Levels of a power-law potential in two dimensions, bounded by its classical partition function

In the continuum in two dimensions, H = −∇² + V(r) (ħ = 1, mass ½), with V(r) = r⁵. Bound the lowest level E for |m| = 0, 1, 2, 5, 6, 7 and 10, from integrals of the Boltzmann factor e^(−tV). Errors, in brackets, are relative to the kinetic energy.

Bounds are rounded outwards (lower ones down, upper ones up). Errors come from the printed numbers, unless stated otherwise.

Dividing out r^|m| makes each of these levels a ground state in D = 2 + 2|m| dimensions. There the classical partition function is Z = cJ/t^(D/2), with J = ∫r^(D−1) e^(−tV) dr and c = 2^(1−D)/Γ(D/2). Golden–Thompson gives e^(−tE) ≤ Z for every t (Symanzik's bound). One can instead bound the kinetic energy by the density's entropy (log-Sobolev), and then use Gibbs' variational principle. That raises the bound to E ≥ (D ln(e/2) − ln Z)/t, which is exact for an oscillator. For comparison, Hardy's inequality gives E ≥ min[V + 0.25(D − 2)²/r²]. From above, ψ = e^(−tV/2) has the energy ⟨V⟩ + 0.25t²⟨V′²⟩, where V′ = 5r⁴. Integrals are enclosed in interval arithmetic, and errors are measured from the middle of a validated node count's interval.

For m = 0, D = 2, c = 1/2, J = Γ(2/5)/(5t^(2/5)) and 2.483 < E < 2.484, with a kinetic energy near 1.77.
- Symanzik, at t = 0.93: J ≈ 0.45670 and ln Z ≈ −1.4043, so E ≥ 1.51 (55%).
- Log-Sobolev, at t = 0.6: J ≈ 0.5442, so tE is at least about 0.614 + 0.791, and E ≥ 2.34 (8.1%). Numerically, Gibbs' step causes 69% of the unrounded error.
- The trial state, at t = 0.48: ⟨V⟩ ≈ 0.833 and ⟨V′²⟩ ≈ 36.472, so E ≤ 2.94 (26%).

The log-Sobolev bound in the other sectors:
|m| | c | t | J | ln Z | lower
1 | 1/8 | 0.5 | 0.4054 | −1.596 | 5.64 (5.8%)
2 | 1/64 | 0.44 | 0.4918 | −2.406 | 9.65 (4.4%)
5 | 1/245760 | 0.34 | 3.3087 | −4.7427 | 24.77 (2.6%)
6 | 1/5898240 | 0.32 | 8.147 | −5.516 | 30.66 (2.3%)
7 | 1/165150720 | 0.3 | 22.84 | −6.162 | 36.90 (2.1%)
10 | 1/7610145177600 | 0.27 | 644.0 | −8.790 | 57.55 (1.6%)

The other two lower bounds, the trial state's upper bound, and the true level with its uncertified kinetic energy:
|m| | Hardy | Symanzik | trial state | E between | ⟨T⟩
1 | 1.81 (97%) | 3.64 (53%) | 6.62 (18%) | 5.884 and 5.885 | 4.20
2 | 4.89 (71%) | 6.22 (53%) | 10.91 (13%) | 9.961 and 9.962 | 7.12
5 | 18.1 (40%) | 15.9 (52%) | 26.7 (8.1%) | 25.242 and 25.243 | 18.0
6 | 23.5 (34%) | 19.7 (51%) | 32.7 (6.9%) | 31.166 and 31.167 | 22.3
7 | 29.3 (31%) | 23.8 (51%) | 39.1 (6.2%) | 37.447 and 37.448 | 26.7
10 | 48.7 (23%) | 37.1 (51%) | 60.1 (4.6%) | 58.195 and 58.196 | 41.6

Hardy beats Symanzik for |m| = 5, 6, 7 and 10, but never beats log-Sobolev here.